CN¹¹⁺ at a bond length of 0.16: a lower bound from the local energy of a Jastrow function, built term by term from a shortlist

Two electrons move around these fixed nuclei, with positions (x, y, z) in bohr:
  1: charge 7 at (0, 0, −0.062)
  2: charge 6 at (0, 0, 0.098)
E is the ground-state energy. In atomic units, without the constant repulsion between the nuclei, H = −∇²/2 + V, where ∇ acts on the coordinates of both electrons, u is the distance between them, and V is 1/u plus the sum over electrons and nuclei of −(charge)/(distance). Write Δ for ∇².
A variational calculation with many Gaussians gives −115.771, a little above E (computed). The task is to prove a lower bound without a basis set.

Terms that are alike share a coefficient, and are written as sums:
  Σ is over all the nuclei
  Σ_A is over nucleus 1
  Σ_B is over nucleus 2
  Σ_K is over the pair (1, 2), 0.16 apart
Inside a sum, a is an electron's distance from the first nucleus and b from the second. So |∇a| = 1 and Δa = 2/a, and c = ∇a·∇b is the cosine of the angle between the directions to the two nuclei. Also r² = x² + y² + z². A term for one electron stands for its sum over both.
Terms for both electrons depend on u and, inside a sum, on the electrons' distances a₁ and a₂ from the nucleus, on Hylleraas's coordinates s = a₁ + a₂ and t = a₁ − a₂, and on the scalar product h of their positions measured from it. In those terms p = a₁a₂, and c is instead h/p, the cosine of the angle between the electrons. Then
  |∇s|² = 2, |∇t|² = 2, |∇u|² = 2, |∇h|² = (s² + t²)/2, ∇s·∇t = 0, ∇s·∇u = s(1 − c)/u, ∇s·∇h = sc, ∇t·∇u = t(1 + c)/u, ∇t·∇h = −tc, ∇u·∇h = −u, Δs = 2s/p, Δt = −2t/p, Δu = 4/u, Δh = 0.
They may also use w = z/(0.02 + r²), with a subscript for the electron.

The local energy of φ = exp(−S) is
  W = Hφ/φ = V + ΔS/2 − |∇S|²/2.
For any state ψ, integration by parts gives ⟨ψ|H − W|ψ⟩ = ∫|∇ψ − ψ∇φ/φ|²/2 ≥ 0, so E ≥ inf W (Barta's inequality). Here S must be finite inside the region. It may have cusps, but no kink across a surface, which would add a delta function to W. W is concave in the coefficients of S, so optimizing them is a convex problem with one constraint for each configuration, and only a few constraints are active. Adding a multiple of f to S changes W at the rate Δf/2 − ∇S·∇f. It can raise the best bound by at most its coefficient times the sum of these rates, weighted by the active constraints' Lagrange multipliers. Limits are for ε → 0⁺. Where W diverges, the constraint is that its leading coefficient is not negative, and the rates are those of that coefficient. The rates use the printed coefficients. Multipliers and optimized values are only computed. The multipliers add up to 1, apart from those where W diverges, and negligible ones are left out. “Proved” means that W ≥ the bound was verified for all configurations by interval arithmetic on boxes, with 1/r as a coordinate far away, and with each pole bounded through its coefficient. In six dimensions that is costly, so only the last S is proved. To keep it affordable, the optimization holds the coefficient of each pole at a nucleus above 0.084, and that of 1/u above 0.15. The proved bound is rounded down, and the gaps and the final percentage come from the printed energies.

Start with S = α Σ_A(a) + β Σ_B(a), a product of orbitals on all the nuclei. W's poles at the nuclei must not be negative, so α ≥ 7 and β ≥ 6. But far away all the ∇a are parallel, so |∇S|² tends to at least 338, and the best bound is only −169. S needs each cusp only near its own nucleus.

The first new term comes from a scan of logarithms and reciprocals of sums over the nuclei, with constants sized from the charges and the variational calculation. Every candidate in turn is added, with all the coefficients roughly optimized, and one is picked by how much of the gap to the computed E it closes, with a penalty for its length. The other candidates shown are sampled afterwards, favouring those that gain, but leaving out any that beat it or nearly tie.

Round 1. About 50 candidates are tried for a term γf, including these:
  f = 1/Σ(1/(0.5 + a)), for which, with m for the sum, ∇m = Σ((−1/(0.5 + a)²)∇a), Δm = Σ(2/(0.5 + a)³ − 2/(a(0.5 + a)²)) and Δf = 2|∇m|²/m³ − Δm/m².
  f = ln(Σ(exp(−4a))), for which, with m for the sum, ∇m = Σ((−4 exp(−4a))∇a), Δm = Σ((16 − 8/a) exp(−4a)) and Δf = Δm/m − |∇m|²/m².
  f = ln(Σ(1/(0.5 + a))), for which, with m for the sum, ∇m = Σ((−1/(0.5 + a)²)∇a), Δm = Σ(2/(0.5 + a)³ − 2/(a(0.5 + a)²)) and Δf = Δm/m − |∇m|²/m².
  f = ln(Σ(1/(0.5 + a)²)), for which, with m for the sum, ∇m = Σ((−2/(0.5 + a)³)∇a), Δm = Σ(6/(0.5 + a)⁴ − 4/(a(0.5 + a)³)) and Δf = Δm/m − |∇m|²/m².
With all the coefficients optimized again:
  f | best γ | bound
  1/Σ(1/(0.5 + a)) | 28 | −121.2
  ln(Σ(exp(−4a))) | −2.7 | −120.6
  ln(Σ(1/(0.5 + a))) | −9.7 | −140.7
  ln(Σ(1/(0.5 + a)²)) | −3.2 | −133.9
Keep ln(Σ(exp(−4a))), so that S = α Σ_A(a) + β Σ_B(a) + γ ln(Σ(exp(−4a))).
Refined further, the optimum has γ ≈ −2.69, β ≈ −0.831 and α ≈ 0.196, and before rounding gives inf W ≈ −120.6 (computed), which leaves a gap of 4.8 to the computed E.
At the optimum, the active constraints are:
  (1) electron 1 at (−0.072, 0, 0.141), 0.084 from nucleus 2; electron 2 at (0.083, 0, −0.068), 0.083 from nucleus 1; u ≈ 0.26: multiplier 0.57
  (2) electron 1 at (−0.116, 0, −0.028), 0.12 from nucleus 1; electron 2 at (0.116, 0, −0.028), 0.12 from nucleus 1; u ≈ 0.23: multiplier 0.43

Later terms often gain nothing until others are there, so a larger search, which is not shown, first makes a shortlist. From about 250 simple terms, sized in the same way, it adds many to S, picking each to reduce the mean square of W's shortfall below a goal near the computed E. It then drops the least useful of them until nine are left, and repeats the adding and dropping twice more.
The later rounds go back to the S of round 1, and only decide in what order to add these terms, and when to stop. Each optimizes roughly with every unused one, then fully with the three that look best, and keeps the best of those. Their pairs are tried too, and the best pair is kept instead if it does clearly better and none of the three gains much alone. Only then are the pairs shown, without near-ties. A few other terms are drawn at random for comparison. They are never kept, and are left out if they nearly tie with the best of the three, or beat it.

Round 2. The shortlist has nine candidates for a term δf, and these look best:
  f = Σ(h/(0.3 + s)), Δf = Σ(−2hs/(p(0.3 + s)²) − 2sc/(0.3 + s)² + 4h/(0.3 + s)³).
  f = u, Δf = 4/u.
  f = ln(Σ(a)), for which, with m for the sum, ∇m = Σ((1)∇a), Δm = Σ(2/a) and Δf = Δm/m − |∇m|²/m².
Others, for comparison:
  f = Σ(t²/(0.5 + s)), Δf = Σ(4/(0.5 + s) − 4t²/(p(0.5 + s)) − 2st²/(p(0.5 + s)²) + 4t²/(0.5 + s)³).
  f = Σ_K((a − b)²/(a + b)²), Δf = Σ_K(4(a − b)/(a(a + b)²) − 4(a − b)/(b(a + b)²) + 4(1 − c)/(a + b)² − 4(a − b)²/(a(a + b)³) − 4(a − b)²/(b(a + b)³) + 12(1 + c)(a − b)²/(a + b)⁴).
  f = Σ_A(h/(0.3 + s)), Δf = Σ_A(−2hs/(p(0.3 + s)²) − 2sc/(0.3 + s)² + 4h/(0.3 + s)³).
  f = Σ(u²/(0.3 + s)²), Δf = Σ(12/(0.3 + s)² − 8s(1 − c)/(0.3 + s)³ − 4su²/(p(0.3 + s)³) + 12u²/(0.3 + s)⁴).
With all the coefficients optimized again:
  f | rates at (1), (2) | weighted sum | best δ | bound
  Σ(h/(0.3 + s)) | 8.3, 7.0 | 7.7 | 0.19 | −119.6
  u | −9.6, −8.5 | −9.1 | −0.16 | −119.4
  ln(Σ(a)) | −37, −37 | −37 | −0.047 | −119.2
  Σ(t²/(0.5 + s)) | 1.5, 5.1 | 3.0 | 0.049 | −120.5
  Σ_K((a − b)²/(a + b)²) | 25, 29 | 27 | 0.0054 | −120.5
  Σ_A(h/(0.3 + s)) | 3.4, 4.4 | 3.8 | 0.30 | −119.8
  Σ(u²/(0.3 + s)²) | −30, −22 | −27 | −0.048 | −119.8
Keep ln(Σ(a)), so that S = α Σ_A(a) + β Σ_B(a) + γ ln(Σ(exp(−4a))) + δ ln(Σ(a)).
Refined further, the optimum has δ ≈ −0.0474, γ ≈ −2.67, β ≈ −0.617 and α ≈ 0.383, and before rounding gives inf W ≈ −119.2 (computed), which leaves a gap of 3.4.
At the optimum, the active constraints are:
  (1) electron 1 at (−0.14, 0, −0.03), 0.14 from nucleus 1; electron 2 at (0.14, 0, −0.03), 0.14 from nucleus 1; u ≈ 0.28: multiplier 0.91
  (2) electron 1 at (0, 0, −0.03), 0.032 from nucleus 1; electron 2 at (0.01, 0, 0.28), 0.18 from nucleus 2; u ≈ 0.31: multiplier 0.09
  (3) electron 1 at (ε, 0, 0.098), on nucleus 2; electron 2 at (0.9, 0, −0.56), 1.0 from nucleus 1; u ≈ 1.1: εW → β − 2.62γ + 6.25δ − 6 (to three digits), multiplier 3.7
  (4) electron 1 at (ε, 0, −0.062), on nucleus 1; electron 2 at (0.17, 0, 0.2), 0.20 from nucleus 2; u ≈ 0.31: εW → α − 2.62γ + 6.25δ − 7 (to three digits), multiplier 0.7

Round 3. The shortlist has eight candidates for a term ηf, and these look best:
  f = ln(0.2 Σ_A(exp(−15a)) + Σ_B(exp(−15a))).
  f = Σ(h/(0.3 + s)).
  f = u.
Others, for comparison:
  f = Σ_B(u²/(0.3 + s)²), Δf = Σ_B(12/(0.3 + s)² − 8s(1 − c)/(0.3 + s)³ − 4su²/(p(0.3 + s)³) + 12u²/(0.3 + s)⁴).
  f = ln(0.02 + r²), Δf = 6/(0.02 + r²) − 4r²/(0.02 + r²)².
  f = 1/(0.02 + r²), Δf = 8r²/(0.02 + r²)³ − 6/(0.02 + r²)².
  f = Σ_A(t²/(0.3 + s)), Δf = Σ_A(4/(0.3 + s) − 4t²/(p(0.3 + s)) − 2st²/(p(0.3 + s)²) + 4t²/(0.3 + s)³).
With all the coefficients optimized again:
  f | rates at (1), (2), (3), (4) | weighted sum | best η | bound
  ln(0.2 Σ_A(exp(−15a)) + Σ_B(exp(−15a))) | 100, −98, −15, −10 | 20 | 0.024 | −118.9
  Σ(h/(0.3 + s)) | 8.0, −1.0, 0, 0 | 7.2 | 0.11 | −118.6
  u | −11, −0.79, 0, 0 | −10 | −0.13 | −118.1
  Σ_B(u²/(0.3 + s)²) | −9.5, −7.8, −0.88, 0 | −13 | −0.11 | −118.5
  ln(0.02 + r²) | −30, 100, 0, 0 | −18 | −0.0086 | −119.1
  1/(0.02 + r²) | 2000, −6300, 0, 0 | 1300 | 0.00014 | −119.1
  Σ_A(t²/(0.3 + s)) | 3.4, −34, 0, −1.3 | −0.88 | no gain (meaning under about 1% of what is left to gain)
Keep u, so that S = α Σ_A(a) + β Σ_B(a) + γ ln(Σ(exp(−4a))) + δ ln(Σ(a)) + ηu.
Refined further, the optimum has η ≈ −0.124, δ ≈ −0.0445, γ ≈ −2.69, β ≈ −0.695 and α ≈ 0.397, and before rounding gives inf W ≈ −118.11 (computed), which leaves a gap of 2.3.
At the optimum, the active constraints are:
  (1) electron 1 at (0.07, 0, −0.04), 0.073 from nucleus 1; electron 2 at (0.16, 0, 0.2), 0.19 from nucleus 2; u ≈ 0.26: multiplier 0.86
  (2) electron 1 at (−0.13, 0, −0.03), 0.13 from nucleus 1; electron 2 at (0.13, 0, −0.03), 0.13 from nucleus 1; u ≈ 0.26: multiplier 0.08
  (3) electron 1 at (0.07, 0, −0.04), 0.073 from nucleus 1; electron 2 at (0.34, 0, 0.1), 0.34 from nucleus 2; u ≈ 0.30: multiplier 0.06
  (4) electron 1 at (ε, 0, 0.098), on nucleus 2; electron 2 at (1, 0, −0.9), 1.3 from nucleus 1; u ≈ 1.4: εW → β − 2.62γ + 6.25δ − 6 (to three digits), multiplier 2.6

Round 4. The shortlist has seven candidates for a term ζf, and these look best:
  f = Σ(t²/((0.2 + s)(0.2 + u))).
  f = ln(0.2 Σ_A(exp(−15a)) + Σ_B(exp(−15a))).
  f = Σ(h/(0.3 + s)).
Others, for comparison:
  f = Σ_B(t²/(0.3 + s)³), Δf = Σ_B(4/(0.3 + s)³ − 4t²/(p(0.3 + s)³) − 6st²/(p(0.3 + s)⁴) + 24t²/(0.3 + s)⁵).
  f = Σ_A(u²/(0.1 + s)²), Δf = Σ_A(12/(0.1 + s)² − 8s(1 − c)/(0.1 + s)³ − 4su²/(p(0.1 + s)³) + 12u²/(0.1 + s)⁴).
With all the coefficients optimized again:
  f | rates at (1), (2), (3), (4) | weighted sum | best ζ | bound
  Σ(t²/((0.2 + s)(0.2 + u))) | −12, 17, −28, −1.6 | −15 | −0.029 | −117.91
  ln(0.2 Σ_A(exp(−15a)) + Σ_B(exp(−15a))) | 58, 86, 94, −15 | 23 | 0.028 | −117.57
  Σ(h/(0.3 + s)) | −3.9, 7.5, −8.8, 0 | −3.3 | −0.24 | −117.61
  Σ_B(t²/(0.3 + s)³) | 6.0, 6.8, 0.25, −1.3 | 2.3 | no gain
  Σ_A(u²/(0.1 + s)²) | 14, −37, 20, 0 | 10 | 0.010 | −118.05
Keep ln(0.2 Σ_A(exp(−15a)) + Σ_B(exp(−15a))), so that S = α Σ_A(a) + β Σ_B(a) + γ ln(Σ(exp(−4a))) + δ ln(Σ(a)) + ηu + ζ ln(0.2 Σ_A(exp(−15a)) + Σ_B(exp(−15a))).
Refined further, the optimum has ζ ≈ 0.0279, η ≈ −0.14, δ ≈ −0.0482, γ ≈ −2.9, β ≈ −0.793 and α ≈ 0.0836, and before rounding gives inf W ≈ −117.57 (computed), which leaves a gap of 1.8.
At the optimum, the active constraints are:
  (1) electron 1 at (0.064, 0.001, −0.053), 0.065 from nucleus 1; electron 2 at (0.179, 0, 0.148), 0.19 from nucleus 2; u ≈ 0.23: multiplier 0.47
  (2) electron 1 at (0.08, 0, 0.05), 0.093 from nucleus 2; electron 2 at (0.39, 0, 0.05), 0.39 from nucleus 2; u ≈ 0.31: multiplier 0.29
  (3) electron 1 at (0.13, 0, 0.04), 0.14 from nucleus 2; electron 2 at (−0.13, 0, 0.04), 0.14 from nucleus 2; u ≈ 0.26: multiplier 0.24
  (4) electron 1 at (ε, 0, 0.098), on nucleus 2; electron 2 at (1, 0, −0.9), 1.3 from nucleus 1; u ≈ 1.4: εW → β − 2.62γ + 6.25δ − 14.7ζ − 6 (to three digits), multiplier 1.9
  (5) electron 1 at (ε, 0, −0.062), on nucleus 1; electron 2 at (0.11, 0, 0.13), 0.11 from nucleus 2; u ≈ 0.22: εW → α − 2.62γ + 6.25δ − 10.3ζ − 7 (to three digits), multiplier 1.3

Round 5. The shortlist has six candidates for a term κf, and these look best:
  f = Σ(t²/((0.2 + s)(0.2 + u))).
  f = Σ_K(1/(0.005 + ab)), Δf = Σ_K(−2a/(b(0.005 + ab)²) − 2b/(a(0.005 + ab)²) − 2c/(0.005 + ab)² + 2a²/(0.005 + ab)³ + 2b²/(0.005 + ab)³ + 4abc/(0.005 + ab)³).
  f = Σ(h/(0.3 + s)).
Another, for comparison:
  f = Σ(u²/(0.3 + s + u)²), Δf = Σ(12/(0.3 + s + u)² − 8s(1 − c)/(0.3 + s + u)³ − 24u/(0.3 + s + u)³ − 4su²/(p(0.3 + s + u)³) + 12su(1 − c)/(0.3 + s + u)⁴ + 24u²/(0.3 + s + u)⁴).
With all the coefficients optimized again:
  f | rates at (1), (2), (3), (4), (5) | weighted sum | best κ | bound
  Σ(t²/((0.2 + s)(0.2 + u))) | −13, −29, 17, −1.6, −3.1 | −18 | −0.015 | −117.49
  Σ_K(1/(0.005 + ab)) | 4500, 2500, 5400, −6400, −6400 | −16000 | −0.0000056 | −117.53
  Σ(h/(0.3 + s)) | −4.8, −9.8, 7.6, 0, 0 | −3.3 | −0.22 | −117.13
  Σ(u²/(0.3 + s + u)²) | 2.6, 4.6, −9.5, −0.13, −0.24 | −0.28 | no gain
Keep Σ(h/(0.3 + s)), so that S = α Σ_A(a) + β Σ_B(a) + γ ln(Σ(exp(−4a))) + δ ln(Σ(a)) + ηu + ζ ln(0.2 Σ_A(exp(−15a)) + Σ_B(exp(−15a))) + κ Σ(h/(0.3 + s)).
Refined further, the optimum has κ ≈ −0.228, ζ ≈ 0.0269, η ≈ −0.353, δ ≈ −0.0569, γ ≈ −2.85, β ≈ −0.627 and α ≈ 0.254, and before rounding gives inf W ≈ −117.13 (computed), which leaves a gap of 1.4.
At the optimum, the active constraints with the largest multipliers, apart from those where W diverges, are:
  (1) electron 1 at (−0.15, 0, 0.03), 0.16 from nucleus 2; electron 2 at (0.15, 0, 0.03), 0.16 from nucleus 2; u ≈ 0.30: multiplier 0.48
  (2) electron 1 at (0.076, 0, −0.049), 0.077 from nucleus 1; electron 2 at (0.178, 0, 0.082), 0.18 from nucleus 2; u ≈ 0.17: multiplier 0.25
  (3) electron 1 at (0.09, 0, −0.05), 0.091 from nucleus 1; electron 2 at (0.24, 0, 0.01), 0.25 from nucleus 1; u ≈ 0.16: multiplier 0.12
  (4) electron 1 at (0.11, 0, 0.07), 0.11 from nucleus 2; electron 2 at (0.27, 0, 0.08), 0.27 from nucleus 2; u ≈ 0.16: multiplier 0.12

Round 6. The shortlist has five candidates for a term νf, and these look best:
  f = Σ_K(1/(0.005 + ab)).
  f = Σ(h²/(0.5 + s)⁴), Δf = Σ((s² + t²)/(0.5 + s)⁴ − 8h²s/(p(0.5 + s)⁵) − 16hsc/(0.5 + s)⁵ + 40h²/(0.5 + s)⁶).
  f = 1/Σ(a), for which, with m for the sum, ∇m = Σ((1)∇a), Δm = Σ(2/a) and Δf = 2|∇m|²/m³ − Δm/m².
Others, for comparison:
  f = Σ_K(b/(0.1 + a)), Δf = Σ_K(2/(b(0.1 + a)) − 2b/(a(0.1 + a)²) − 2c/(0.1 + a)² + 2b/(0.1 + a)³).
  f = Σ_B(u²/(0.3 + s)³), Δf = Σ_B(12/(0.3 + s)³ − 12s(1 − c)/(0.3 + s)⁴ − 6su²/(p(0.3 + s)⁴) + 24u²/(0.3 + s)⁵).
With all the coefficients optimized again:
  f | best ν | bound
  Σ_K(1/(0.005 + ab)) | −0.0000049 | −117.09
  Σ(h²/(0.5 + s)⁴) | −0.67 | −117.03
  1/Σ(a) | −0.0049 | −116.95
  Σ_K(b/(0.1 + a)) | −0.0019 | −117.11
  Σ_B(u²/(0.3 + s)³) | no gain
Keep 1/Σ(a), so that S = α Σ_A(a) + β Σ_B(a) + γ ln(Σ(exp(−4a))) + δ ln(Σ(a)) + ηu + ζ ln(0.2 Σ_A(exp(−15a)) + Σ_B(exp(−15a))) + κ Σ(h/(0.3 + s)) + ν/Σ(a).
Refined further, the optimum has ν ≈ −0.00491, κ ≈ −0.263, ζ ≈ 0.0281, η ≈ −0.362, δ ≈ −0.0998, γ ≈ −2.85, β ≈ −0.524 and α ≈ 0.352, and before rounding gives inf W ≈ −116.95 (computed), which leaves a gap of 1.2.
At the optimum, the active constraints are:
  (1) electron 1 at (−0.12, 0, 0.1), 0.12 from nucleus 2; electron 2 at (0.15, 0, −0.09), 0.15 from nucleus 1; u ≈ 0.33: multiplier 0.36
  (2) electron 1 at (0.042, 0, −0.042), 0.047 from nucleus 1; electron 2 at (0.111, 0, 0.095), 0.11 from nucleus 2; u ≈ 0.15: multiplier 0.3
  (3) electron 1 at (0.09, 0, 0.07), 0.094 from nucleus 2; electron 2 at (0.29, 0, 0.1), 0.29 from nucleus 2; u ≈ 0.20: multiplier 0.29
  (4) electron 1 at (−0.13, 0, 0.11), 0.13 from nucleus 2; electron 2 at (0.9/ε, 0, −0.4/ε), far away: multiplier 0.05
  (5) electron 1 at (ε, 0, 0.098), on nucleus 2; electron 2 at (0.02, 0, −0.03), 0.038 from nucleus 1; u ≈ 0.13: εW → β − 2.62γ + 6.25δ − 14.7ζ − 39.1ν − 6 (to three digits), multiplier 1.3
  (6) electron 1 at (ε, 0, −0.062), on nucleus 1; electron 2 at (0.1, 0, 0.1), 0.10 from nucleus 2; u ≈ 0.19: εW → α − 2.62γ + 6.25δ − 10.3ζ − 39.1ν − 7 (to three digits), multiplier 0.92

Round 7. The shortlist has four candidates for a term τf, and these look best:
  f = Σ(t²/((0.2 + s)(0.2 + u))).
  f = (w₁ − w₂)².
  f = Σ(h²/(0.5 + s)⁴).
Others, for comparison:
  f = Σ_A(1/((0.02 + a₁²)(0.02 + a₂²))).
  f = Σ_A(h/(0.3 + s)³), Δf = Σ_A(−6hs/(p(0.3 + s)⁴) − 6sc/(0.3 + s)⁴ + 24h/(0.3 + s)⁵).
With all the coefficients optimized again:
  f | rates at (1), (2), (3), (4), (5), (6) | weighted sum | best τ | bound
  Σ(t²/((0.2 + s)(0.2 + u))) | 12, −20, −20, 0, −2.9, −3.1 | −14 | −0.011 | −116.91
  (w₁ − w₂)² | −570, −1700, 180, −42, 0, 0 | −670 | −0.000058 | −116.93
  Σ(h²/(0.5 + s)⁴) | −0.30, 0.076, −0.52, 0, 0, 0 | −0.24 | −0.80 | −116.82
  Σ_A(1/((0.02 + a₁²)(0.02 + a₂²))) | 35000, −38000, 14000, 0, 0, 0 | 5300 | no gain
  Σ_A(h/(0.3 + s)³) | 11, −16, −6.9, 0, 0, 0 | −2.8 | −0.012 | −116.92
Keep Σ(h²/(0.5 + s)⁴), so that S = α Σ_A(a) + β Σ_B(a) + γ ln(Σ(exp(−4a))) + δ ln(Σ(a)) + ηu + ζ ln(0.2 Σ_A(exp(−15a)) + Σ_B(exp(−15a))) + κ Σ(h/(0.3 + s)) + ν/Σ(a) + τ Σ(h²/(0.5 + s)⁴).
Refined further, the optimum has τ ≈ −0.786, ν ≈ −0.00326, κ ≈ −0.271, ζ ≈ 0.0312, η ≈ −0.384, δ ≈ −0.0887, γ ≈ −2.86, β ≈ −0.532 and α ≈ 0.33, and before rounding gives inf W ≈ −116.82 (computed), which leaves a gap of 1.0.
At the optimum, the active constraints with the largest multipliers, apart from those where W diverges, are:
  (1) electron 1 at (0.07, 0, −0.06), 0.070 from nucleus 1; electron 2 at (0.14, 0, 0.12), 0.14 from nucleus 2; u ≈ 0.19: multiplier 0.51
  (2) electron 1 at (−0.15, 0, 0.04), 0.16 from nucleus 2; electron 2 at (0.15, 0, 0.04), 0.16 from nucleus 2; u ≈ 0.30: multiplier 0.17
  (3) electron 1 at (−0.14, 0, 0.12), 0.14 from nucleus 2; electron 2 at (0.9/ε, 0, −0.5/ε), far away: multiplier 0.11
  (4) electron 1 at (0.06, 0, 0.07), 0.066 from nucleus 2; electron 2 at (0.14, 0, −0.11), 0.15 from nucleus 1; u ≈ 0.20: multiplier 0.1

Round 8. The shortlist has three candidates for a term ξf:
  f = Σ(t²/((0.2 + s)(0.2 + u))).
  f = (w₁ − w₂)².
  f = Σ_K(1/(0.005 + ab)).
Others, for comparison:
  f = ln(Σ(1/(0.03 + a²))), for which, with m for the sum, ∇m = Σ((−2a/(0.03 + a²)²)∇a), Δm = Σ(8a²/(0.03 + a²)³ − 6/(0.03 + a²)²) and Δf = Δm/m − |∇m|²/m².
  f = Σ_A(ln(0.3 + s)), Δf = Σ_A(2s/(p(0.3 + s)) − 2/(0.3 + s)²).
With all the coefficients optimized again:
  f | best ξ | bound
  Σ(t²/((0.2 + s)(0.2 + u))) | −0.0092 | −116.80
  (w₁ − w₂)² | −0.000073 | −116.78
  Σ_K(1/(0.005 + ab)) | −0.0000028 | −116.81
  ln(Σ(1/(0.03 + a²))) | no gain
  Σ_A(ln(0.3 + s)) | no gain
Some pairs, as ξf + θg:
  f | g | best ξ, θ | bound
  (w₁ − w₂)² | Σ_K(1/(0.005 + ab)) | −0.00018, −0.0000098 | −116.64
  (w₁ − w₂)² | Σ(t²/((0.2 + s)(0.2 + u))) | −0.000073, −0.0000021 | −116.78
  Σ(t²/((0.2 + s)(0.2 + u))) | Σ_K(1/(0.005 + ab)) | −0.022, −0.0000097 | −116.72
Keep (w₁ − w₂)² and Σ_K(1/(0.005 + ab)), so that S = α Σ_A(a) + β Σ_B(a) + γ ln(Σ(exp(−4a))) + δ ln(Σ(a)) + ηu + ζ ln(0.2 Σ_A(exp(−15a)) + Σ_B(exp(−15a))) + κ Σ(h/(0.3 + s)) + ν/Σ(a) + τ Σ(h²/(0.5 + s)⁴) + ξ(w₁ − w₂)² + θ Σ_K(1/(0.005 + ab)).
Refined further, the optimum has θ ≈ −0.00000982, ξ ≈ −0.00018, τ ≈ −1.18, ν ≈ −0.00332, κ ≈ −0.272, ζ ≈ 0.032, η ≈ −0.388, δ ≈ −0.0895, γ ≈ −2.79, β ≈ −0.372 and α ≈ 0.486, and before rounding gives inf W ≈ −116.64 (computed), which leaves a gap of 0.87.
At the optimum, the active constraints with the largest multipliers, apart from those where W diverges, are:
  (1) electron 1 at (−0.11, 0.09, 0.05), 0.15 from nucleus 2; electron 2 at (0.14, 0, 0.05), 0.15 from nucleus 2; u ≈ 0.27: multiplier 0.26
  (2) electron 1 at (0.064, 0, 0.002), 0.091 from nucleus 1; electron 2 at (0.131, 0, 0.173), 0.15 from nucleus 2; u ≈ 0.18: multiplier 0.18
  (3) electron 1 at (0.046, 0, −0.05), 0.048 from nucleus 1; electron 2 at (0.158, 0, 0.1), 0.16 from nucleus 2; u ≈ 0.19: multiplier 0.17
  (4) electron 1 at (0.1, 0, 0.14), 0.11 from nucleus 2; electron 2 at (0.12, 0, −0.13), 0.14 from nucleus 1; u ≈ 0.27: multiplier 0.14

Round 9. The shortlist has one candidate for a term ωf:
  f = Σ(t²/((0.2 + s)(0.2 + u))).
Others, for comparison:
  f = ln(0.02 + r²).
  f = Σ_B(u²/(0.1 + s)³), Δf = Σ_B(12/(0.1 + s)³ − 12s(1 − c)/(0.1 + s)⁴ − 6su²/(p(0.1 + s)⁴) + 24u²/(0.1 + s)⁵).
  f = Σ_B(ln(0.005 + a²)), Δf = Σ_B(6/(0.005 + a²) − 4a²/(0.005 + a²)²).
With all the coefficients optimized again:
  f | best ω | bound
  Σ(t²/((0.2 + s)(0.2 + u))) | −0.019 | −116.54
  ln(0.02 + r²) | no gain
  Σ_B(u²/(0.1 + s)³) | 0.0012 | −116.63
  Σ_B(ln(0.005 + a²)) | −0.0025 | −116.61
Keep Σ(t²/((0.2 + s)(0.2 + u))), so that S = α Σ_A(a) + β Σ_B(a) + γ ln(Σ(exp(−4a))) + δ ln(Σ(a)) + ηu + ζ ln(0.2 Σ_A(exp(−15a)) + Σ_B(exp(−15a))) + κ Σ(h/(0.3 + s)) + ν/Σ(a) + τ Σ(h²/(0.5 + s)⁴) + ξ(w₁ − w₂)² + θ Σ_K(1/(0.005 + ab)) + ω Σ(t²/((0.2 + s)(0.2 + u))).
Refined further, the optimum has ω ≈ −0.0195, θ ≈ −0.0000179, ξ ≈ −0.000162, τ ≈ −0.606, ν ≈ −0.00478, κ ≈ −0.211, ζ ≈ 0.0317, η ≈ −0.343, δ ≈ −0.108, γ ≈ −2.76, β ≈ −0.309 and α ≈ 0.542, and before rounding gives inf W ≈ −116.54 (computed), which leaves a gap of 0.77.

With the coefficients rounded one at a time, optimizing the rest again, and with room left for the interval arithmetic,
  S = 0.54 Σ_A(a) − 0.312 Σ_B(a) − 2.76 ln(Σ(exp(−4a))) − 0.107 ln(Σ(a)) − 0.34u + 0.03 ln(0.2 Σ_A(exp(−15a)) + Σ_B(exp(−15a))) − 0.21 Σ(h/(0.3 + s)) − 0.0046/Σ(a) − 0.6 Σ(h²/(0.5 + s)⁴) − 0.00017(w₁ − w₂)² − 0.00002 Σ_K(1/(0.005 + ab)) − 0.02 Σ(t²/((0.2 + s)(0.2 + u)))
is proved to give E ≥ −116.62. Without the electrons' repulsion the energy would be −121.38 (computed), so the bound recovers about 85% of what the repulsion adds.